Casimir bounds for Ni₈Cu₄ as a cubane inside an eight-membered ring

Sites 1, 2, 3, 4 are Cu²⁺ (s = 1/2); sites 5…12 are Ni²⁺ (s = 1). H = Σ J Sᵢ·Sⱼ over 26 bonds (model values, cm⁻¹):
J = 60 on 1–5, 1–6, 1–12, 2–6, 2–7, 2–8, 3–8, 3–9, 3–10, 4–10, 4–11, 4–12
J = 20 on 5–6, 5–12, 6–7, 7–8, 8–9, 9–10, 10–11, 11–12
J = −20 on 1–2, 1–3, 1–4, 2–3, 2–4, 3–4
Bound E₀, the lowest of its 104,976 energies, by splitting H into solvable pieces.

Bounds are rounded outwards (lower ones down, upper ones up). Gaps, the slack and its shares come from the printed numbers.

If H is a sum of pieces, E₀ is at least the sum of their lowest eigenvalues. S(A) sums the spins on the sites A, so S(A)² = Σ s(s+1) + 2Σ Sᵢ·Sⱼ. Two such spins of sizes a and b, coupled to c (written a ⊗ b → c), have S(A)·S(B) = [c(c+1) − a(a+1) − b(b+1)]/2. Images are under the 8 symmetries generated by (2 4)(6 12)(7 11)(8 10) and (1 2)(3 4)(5 7)(8 12)(9 11).

Minimizing each bond, E₀ ≥ −6×20×(1/2)×(1/2) − 12×60×(1/2)×(1 + 1) − 8×20×1×(1 + 1) = −1070. That would need S₆·S(1,2,5,7) = −2×1 − 2×2 = −6, below its minimum −4.

A star is a site with some of its neighbours. A linear program shares the couplings among stars:
  10 S₆·S(1,2,5,7) ≥ −10×1×(3 + 1) = −40; likewise S₈·S(2,3,7,9), S₁₀·S(3,4,9,11) and S₁₂·S(1,4,5,11)
  50 S₁·S(5,6,12) ≥ −50×(1/2)×(3 + 1) = −100; likewise S₂·S(6,7,8), S₃·S(8,9,10) and S₄·S(10,11,12)
  10 S₅·S(1,6,12) ≥ −10×1×(5/2 + 1) = −35; likewise S₇·S(2,6,8), S₉·S(3,8,10) and S₁₁·S(4,10,12)
  −20 S₁·S₂ ≥ −20×(1/2)×(1/2) = −5; likewise S₁·S₄, S₂·S₃ and S₃·S₄
  −20 S₁·S₃ ≥ −20×(1/2)×(1/2) = −5; likewise S₂·S₄
Pairs in several pieces get their full J: 50 + 10 = 60 on 1–5, 1–6; 2×10 = 20 on 5–6 (and pairs equivalent by symmetry). So E₀ ≥ −4×40 − 4×100 − 4×35 − 4×5 − 2×5 = −730. No weights do better: ⟨Sᵢ·Sⱼ⟩ = 0.25 on 1–2, 1–3; −0.75 on 1–5; −0.625 on 1–6; −1.375 on 5–6 (and images) obeys all such inequalities at this energy. But it makes S(1,5,6)² = 4.75 + 2×(−0.75 − 0.625 − 1.375) = −0.75, below its minimum 0.75.

Adding triangles and tetrahedra:
  20 S₁·S(5,6,12) ≥ −20×(1/2)×(3 + 1) = −40; likewise S₂·S(6,7,8), S₃·S(8,9,10) and S₄·S(10,11,12)
  20 S₁·S(6,12) ≥ −20×(1/2)×(2 + 1) = −30; likewise S₂·S(6,8), S₃·S(8,10) and S₄·S(10,12)
  10 S(1,5,6)² ≥ 10×(1/2)×(3/2) = 7.5 [8 images]
  −20 S₁·S₂ ≥ −20×(1/2)×(1/2) = −5; likewise S₁·S₄, S₂·S₃ and S₃·S₄
  −20 S₁·S₃ ≥ −20×(1/2)×(1/2) = −5; likewise S₂·S₄
Pairs in several pieces get their full J: 3×20 = 60 on 1–5, 1–6 (and pairs equivalent by symmetry). Subtract the squares' s(s+1) terms, 80×0.75 + 160×2 = 380. So E₀ ≥ −4×40 − 4×30 + 8×7.5 − 4×5 − 2×5 − 380 = −630. Bicliques such as S(1,2)·S(3,4,6) gain nothing.

S(A)², S(B)² and S(A)·S(B) commute, so mixed pieces are solvable too, bonded or not:
  7 S₆·S(1,2,5,7) + 1.2 S(1,2,5,7)² is least at 1 ⊗ 2 → 1: 7×(−3) + 1.2×6 = −13.8 [4 images]
  52 S₁·S(5,6,12) + 6.5 S(5,6,12)² is least at 1/2 ⊗ 2 → 3/2: 52×(−1.5) + 6.5×6 = −39 [4 images]
  −2.4 S(1,5)·S(2,7) + 0.8 S(1,5)² + 0.8 S(2,7)² is least at 3/2 ⊗ 3/2 → 3: −2.4×2.25 + 0.8×3.75 + 0.8×3.75 = 0.6 [4 images]
  S₁·S(6,12) − 6.5 S(6,12)² is least at 1/2 ⊗ 2 → 3/2: (−1.5) − 6.5×6 = −40.5 [4 images]
  −20 S₁·S₂ ≥ −20×(1/2)×(1/2) = −5; likewise S₁·S₄, S₂·S₃ and S₃·S₄
  −20 S₁·S₃ ≥ −20×(1/2)×(1/2) = −5; likewise S₂·S₄
Pairs in several pieces get their full J: 2.4 − 2.4 − 20 = −20 on 1–2; 52 + 2×2.4 + 2×1.6 = 60 on 1–5; 52 + 7 + 1 = 60 on 1–6; 2.4 − 2.4 = 0 on 1–7, 5–7; 13 + 7 = 20 on 5–6; 13 − 13 = 0 on 6–8 (and pairs equivalent by symmetry). Subtract the squares' s(s+1) terms, 42×2 + 16×0.75 = 96. So E₀ ≥ −4×13.8 − 4×39 + 4×0.6 − 4×40.5 − 4×5 − 2×5 − 96 = −496.8.

Any state's mean energy bounds E₀ from above. A collinear state with 6, 8, 10, 12 down frustrates 1–5, 2–7, 3–9, 4–11 and gives −8×30 − 8×20 − 6×5 + 4×30 = −310. In a coupled state Sᵢ acts as gᵢS(A) (projection theorem), with g = 1 at first. Joining A to B adds the energy K times the product S(A)·S(B), where K = Σ J gᵢgⱼ over the bonds between them:
  Align S(1,3) to 1: g = 1/2, inner bonds −20×0.25 = −5.
  Align S(5,7,9,11) to 4: g = 1/4.
  Align S(6,8) to 2: g = 1/2.
  Align S(10,12) to 2: g = 1/2.
  S₄ with S(10,12), 1/2 ⊗ 2 → 3/2: product (3.75 − 0.75 − 6)/2 = −1.5, K = 2×60×(1/2) = 60, energy −90; g scales by (0.75 − 1.5)/3.75 = −1/5 and 6/5.
  S₂ with S(6,8), 1/2 ⊗ 2 → 3/2: product (3.75 − 0.75 − 6)/2 = −1.5, K = 2×60×(1/2) = 60, energy −90; g scales by (0.75 − 1.5)/3.75 = −1/5 and 6/5.
  S(2,6,8) with S(4,10,12), 3/2 ⊗ 3/2 → 3: product (12 − 3.75 − 3.75)/2 = 2.25, K = −20×(−1/5)×(−1/5) = −0.8, energy −1.8; g scales by 1/2 and 1/2.
  S(1,3) with S(2,4,6,8,10,12), 1 ⊗ 3 → 2: product (6 − 2 − 12)/2 = −4, K = −4×20×(−1/10)×(1/2) + 4×60×(3/10)×(1/2) = 40, energy −160; g scales by (2 − 4)/6 = −1/3 and 4/3.
  S(1,2,3,4,6,8,10,12) with S(5,7,9,11), 2 ⊗ 4 → 2: product (6 − 6 − 20)/2 = −10, K = 2×60×(−1/6)×(1/4) + 2×60×(−2/15)×(1/4) + 8×20×(1/4)×(2/5) = 7, energy −70.
So E₀ ≤ −5 − 2×90 − 1.8 − 160 − 70 = −416.8, with S = 2.

method | certified E₀ | relative gap to −453.85
26 bonds | ≥ −1070.00 | 136%
+ 288 stars | ≥ −730.00 | 61%
+ 17 triangles and tetrahedra | ≥ −630.00 | 39%
+ 27 bicliques | ≥ −630.00 | 39%
22 pieces as above | ≥ −496.80 | 9.5%
best mixed pieces found on pairs, ≤ 6 connected sites, stars or bicliques (<0.1 s) | ≥ −496.16 | 9.3%
SDP, ⟨O†O⟩ ≥ 0 for O linear in the spins (13 moments, <0.1 s) | ≥ −760.01 | 67%
SDP, O quadratic (292 moments, 0.3 s) | ≥ −470.08 | 3.6%
collinear | ≤ −310.00 | 32%
coupled | ≤ −416.80 | 8.2%
matrix-product state (80 multiplets kept, S = 2, 1 s) | ≤ −453.85 | 0

Uncertified ⟨Sᵢ·Sⱼ⟩, averaged over images, in the matrix-product state (coupled state in brackets): 0.200 (0.200) on 1–2, 0.162 (0.170) on 1–3, 0.201 (0.375) on 1–5, −0.684 (−0.675) on 1–6, −0.946 (−1.000) on 5–6. The last split's slack, −453.85 + 496.8 = 42.95, divides among its pieces by how far their means in that state (from unrounded correlations) exceed their minima:
piece | mean | minimum | share with images
52 S₁·S(5,6,12) + 6.5 S(5,6,12)² | −35.0 | −39 | 37%
7 S₆·S(1,2,5,7) + 1.2 S(1,2,5,7)² | −11.54 | −13.8 | 21%
S₁·S(6,12) − 6.5 S(6,12)² | −38.6 | −40.5 | 18%
−20 S₁·S₂ | −4.01 | −5 | 9%
−20 S₁·S₃ | −3.2 | −5 | 8%
−2.4 S(1,5)·S(2,7) + 0.8 S(1,5)² + 0.8 S(2,7)² | 1.33 | 0.6 | 7%